Temple's bound with a proved gap for a 16-site piece of the square lattice in the Hubbard model

The sites, with one orbital each, lie on a square grid:

 1   2   3   4   5   6   7
 8       9      10  11  12
13      14  15  16

The 18 nearest-neighbour bonds are 1–2–…–7, 10–11–12, 14–15–16, 1–8, 3–9, 5–10, 6–11, 7–12, 8–13, 9–14 and 10–16. The Hamiltonian is H = −Σ tᵢⱼhᵢⱼ + U Σ nᵢ↑nᵢ↓, where hᵢⱼ = Σσ (c†ᵢσ cⱼσ + h.c.) hops along a bond. The hopping tᵢⱼ is 0.3 on the diagonals 2–8, 2–9, 4–9, 4–10, 5–11, 6–10, 6–12, 7–11, 9–15, 10–15 and 11–16, and 1 on the other bonds, with U = 6.

With five electrons and total spin 3/2, this finite lattice model has 24,752 multiplets, with energies E₀ ≤ E₁ ≤ …. We bound E₀ from both sides, using only products of the Hamiltonian with vectors.

Bounds are rounded outwards: lower ones (including Temple's ρ) down, and upper ones (the mean energies) up. Differences and percentages come from the printed numbers.

Temple's inequality says that a state with mean energy m and variance σ² gives E₀ ≥ m − σ²/(ρ − m), provided that m < ρ ≤ E₁. It follows from ⟨(H − E₀)(H − ρ)⟩ ≥ 0. A Ritz value for E₁ is an upper bound, so it can't serve as ρ. But the repulsion is positive, so no level Eⱼ falls as U grows, and at U = 0 all are known. The one-electron levels are −3.0920, −2.3101, −1.7841, −1.4406, −1.2835, −0.5690, −0.1683, 0.1755, 0.3875, 0.8600, 1.0126, 1.3003, 1.4339, 1.5801, 1.8096 and 2.0883. Listing their occupations from the lowest up, the free quartets begin:

level | occupations | energy
E₀ | 2111 | −11.7188
E₁ | 21101 | −11.5617
E₂ | 21011 | −11.2182
E₃ | 1211 | −10.9369
E₄ | 211001 | −10.8472
E₅ | 12101 | −10.7798

The free E₁ gives ρ = −11.562, but at U = 6 the best trial state has m = −11.018664, which is above it. So start from E₄ ≥ −10.848 and raise U in steps, with the start and the steps planned from the numerical low spectrum up to the final U. Eⱼ ≥ x means that at most j levels lie below x, so finding i of them in a window under x leaves at most j − i below the window, there and at all larger U. Residuals verify each value to 10⁻⁴ (0.6 s in all, without the planning).

U | known | eigenvalues found below that | conclusion
0.3 | E₄ ≥ −10.848 | −10.8571 | E₃ ≥ −10.858
1.5 | E₃ ≥ −10.858 | −10.8700 | E₂ ≥ −10.871
3.8 | E₂ ≥ −10.871 | −10.8813 | E₁ ≥ −10.882

So ρ = −10.882 is valid at U = 6, whereas such a chain from E₂ or E₃ is estimated to end near −11.23 or −10.95. The trial states are Lanczos vectors grown from the free ground quartet, which has Σ⟨nᵢ↑nᵢ↓⟩ = 0.0002 + 0.0009 + 0.0057 + 0.0125 + 0.0288 + 0.0429 + 0.0105 + 0.0001 + 0.0028 + 0.0391 + 0.0477 + 0.0104 + 0.000003 + 0.0015 + 0.0084 + 0.0148 ≈ 0.2263, and so m ≈ −11.7188 + 6×0.2263. The tridiagonal matrix begins with −10.36, −0.04, −4.89, −2.96, −3.91 on its diagonal and 2.51, 2.25, 3.53, 3.76 beside it. Lehmann's bound is Temple's for the vector of the same Krylov space that makes it highest. Widths are shares of the 0.659 that m gains in all.

Lanczos steps | m ≥ E₀ | σ² | ρ − m | Temple | width | Lehmann | width
0 | −10.360 | 6.30 | −0.522 | no bound | – | no bound | –
1 | −10.9389 | 0.256 | 0.0569 | −15.5 | 692% | −15.4 | 677%
2 | −10.983 | 0.0976 | 0.101 | −11.95 | 147% | −11.70 | 109%
3 | −11.000 | 0.0395 | 0.118 | −11.34 | 52% | −11.22 | 33%
4 | −11.0088 | 0.0240 | 0.1268 | −11.20 | 29% | −11.106 | 15%
6 | −11.0162 | 0.00816 | 0.1342 | −11.078 | 9.4% | −11.044 | 4.2%
8 | −11.0181 | 0.00215 | 0.1361 | −11.034 | 2.4% | −11.0255 | 1.1%
10 | −11.01856 | 0.000395 | 0.13656 | −11.0215 | 0.45% | −11.0202 | 0.25%
12 | −11.01864 | 0.000074 | 0.13664 | −11.01919 | 0.083% | −11.01895 | 0.047%
15 | −11.018664 | 0.000014 | 0.136664 | −11.01877 | 0.016% | −11.018709 | 0.0068%

Taking E₀ ≈ −11.018664, after four steps the upper bound is off by 0.0099 and Temple's by 0.18. The inequality allows the admixed states to sit at ρ, 0.137 above E₀, while their typical excitation energy σ²/(m − E₀) is 0.0240/0.0099 ≈ 2.4. The numerical E₁ ≈ −10.684 in place of ρ would narrow Temple's last bracket by a factor of 2.45. Temple's last bound is −11.01877, and Lehmann's best gives −11.018709 ≤ E₀ ≤ −11.018664. This quartet is nondegenerate, with the next at least 0.136664 higher.